Three lower bounds compared for a sextic potential in three dimensions

(a) A particle in three dimensions has H = −∇² + V with V = 4r⁶ − r⁴ + r²/4 (ħ²/2m = 1). E₀ is its lowest energy. Bound E₀ by a solvable potential, by a factorization and by Temple's inequality.
(b) As in (a), with V = 4r⁶ − 4r⁴ + r²/4.

Bounds are rounded outwards (lower ones down, upper ones up), and energy variances are rounded up. Gaps, percentages and ratios of misses come from the rounded numbers as printed.

(a) The ground state has no node, so work among radial states. Here ∇²ψ = ψ″ + 2ψ′/r, with weight r².

The harmonic potential V₀ = 4r² has levels eₙ = 2(4n + 3). Since
  V − V₀ + 15/8 = 4r⁶ − r⁴ − 15r²/4 + 15/8 = (r² − 2/3)²(4r² + 135/32) + 11r⁴/96 + 7r²/72 ≥ 0
min–max gives E₀ ≥ 6 − 15/8 = 33/8.

For real W(r), integrating ‖ψ′ + Wψ‖² by parts gives H = A†A + U, with A = d/dr + W and U = V + div W − W², where div W = W′ + 2W/r (it is enough to treat ψ that vanish near r = 0). As A†A ≥ 0, E₀ ≥ inf U, and a number lies under U if the difference can be written with no negative term. With W = br³ + ar, U = (4 − b²)r⁶ − (2ab + 1)r⁴ + (−a² + 5b + 1/4)r² + 3a, and inf U is largest near a = 1.85 and b = 1.08. For W = r³ + 15r/8,
  div W = 5r² + 45/8 and W² = r⁶ + 15r⁴/4 + 225r²/64
  U = 3r⁶ − 19r⁴/4 + 111r²/64 + 45/8
  U − 11/2 = 3r⁶ − 19r⁴/4 + 111r²/64 + 1/8 = 3r²(r² − 5/6)² + (1/4)(r² − 67/96)² + 119/36864 ≥ 0
so E₀ ≥ 11/2 = 5.5.

Let E₁ be the next level in this sector. The harmonic potential V₀ = 9r² has levels eₙ = 3(4n + 3). Since
  V − V₀ + 47/8 = 4r⁶ − r⁴ − 35r²/4 + 47/8 = 4r²(r² − 1)² + 7(r² − 51/56)² + 31/448 ≥ 0
min–max gives E₁ ≥ 21 − 47/8 = 121/8. If E₁ ≥ ρ, then (H − E₀)(H − ρ) ≥ 0, so a state of mean energy η < ρ and variance σ² gives Temple's bounds η − σ²/(ρ − η) ≤ E₀ ≤ η.

For ψ = φ = e^(−7r²/4), (H − 21/2)ψ = (4r⁶ − r⁴ − 12r²)φ. Averaging over the normalized φ², ⟨rⁿ⁺²⟩/⟨rⁿ⟩ = (n + 3)/7, so ⟨r²⟩ = 3/7, ⟨r⁴⟩ = 15/49, ⟨r⁶⟩ = 15/49, ⟨r⁸⟩ = 135/343, ⟨r¹⁰⟩ = 1485/2401 and ⟨r¹²⟩ = 19305/16807. Then
  (ψ, (H − 21/2)ψ) = ⟨4r⁶ − r⁴ − 12r²⟩ = 60/49 − 15/49 − 36/7 = −207/49
  ‖(H − 21/2)ψ‖² = ⟨16r¹² − 8r¹⁰ − 95r⁸ + 24r⁶ + 144r⁴⟩ = 308880/16807 − 11880/2401 − 12825/343 + 360/49 + 2160/49 = 461655/16807
so η = 21/2 − 207/49 = 615/98 and σ² = 461655/16807 − (207/49)² < 9.63. Thus E₀ ≥ 615/98 − 9.63/(121/8 − 615/98) > 5.18.

So 5.50 ≤ E₀ ≤ 6.28, a gap of 13% of the zero-point energy. Numerically (uncertified) E₀ ≈ 5.861. On the same scale the lower bounds 4.12, 5.50 and 5.18 miss it by 30%, 6.2% and 12%, and the upper by 7.1%. Here the factorization comes 0.681/0.361 ≈ 1.9 times closer than Temple's inequality.

(b) The harmonic potential V₀ = 4r² has levels eₙ = 2(4n + 3). Since
  V − V₀ + 31/8 = 4r⁶ − 4r⁴ − 15r²/4 + 31/8 = (r² − 1)²(4r² + 31/8) + r⁴/8 ≥ 0
min–max gives E₀ ≥ 6 − 31/8 = 17/8.

With W = br³ + a, U = (4 − b²)r⁶ − 4r⁴ − 2abr³ + (5b + 1/4)r² − a² + 2a/r, and inf U is largest near a = 0.781 and b = 1.64. For W = 17r³/10 + 7/10,
  div W = 17r²/2 + 7/(5r) and W² = 289r⁶/100 + 119r³/50 + 49/100
  U = 111r⁶/100 − 4r⁴ − 119r³/50 + 35r²/4 − 49/100 + 7/(5r)
  r(U − 39/10) = 111r⁷/100 − 4r⁵ − 119r⁴/50 + 35r³/4 − 439r/100 + 7/5 = (r − 1/2)²[r(r − 4/3)²(111r²/100 + 407r/100 + 457/80) + (3911/1800)(r − 3/2)² + 1147r/14400 + 11/320] + (1/4)(r − 4/5)² + r/256 + 59/6400 ≥ 0
so E₀ ≥ 39/10 = 3.9.

The harmonic potential V₀ = 9r² has levels eₙ = 3(4n + 3). Since
  V − V₀ + 75/8 = 4r⁶ − 4r⁴ − 35r²/4 + 75/8 = (r² − 5/4)²(4r² + 6) ≥ 0
min–max gives E₁ ≥ 21 − 75/8 = 93/8.

For ψ = φ = e^(−3r²/2), (H − 9)ψ = (4r⁶ − 4r⁴ − 35r²/4)φ. Averaging over the normalized φ², ⟨rⁿ⁺²⟩/⟨rⁿ⟩ = (n + 3)/6, so ⟨r²⟩ = 1/2, ⟨r⁴⟩ = 5/12, ⟨r⁶⟩ = 35/72, ⟨r⁸⟩ = 35/48, ⟨r¹⁰⟩ = 385/288 and ⟨r¹²⟩ = 5005/1728. Then
  (ψ, (H − 9)ψ) = ⟨4r⁶ − 4r⁴ − 35r²/4⟩ = 35/18 − 5/3 − 35/8 = −295/72
  ‖(H − 9)ψ‖² = ⟨16r¹² − 32r¹⁰ − 54r⁸ + 70r⁶ + 1225r⁴/16⟩ = 5005/108 − 385/9 − 315/8 + 1225/36 + 6125/192 = 52045/1728
so η = 9 − 295/72 = 353/72 and σ² = 52045/1728 − (295/72)² < 13.4. Thus E₀ ≥ 353/72 − 13.4/(93/8 − 353/72) > 2.90.

So 3.90 ≤ E₀ ≤ 4.91, a gap of 21% of the zero-point energy (4.80). Numerically (uncertified) E₀ ≈ 4.370. On the same scale the lower bounds 2.12, 3.90 and 2.90 miss it by 47%, 9.8% and 31%, and the upper by 11%. Here the factorization comes 1.47/0.47 ≈ 3.1 times closer than Temple's inequality.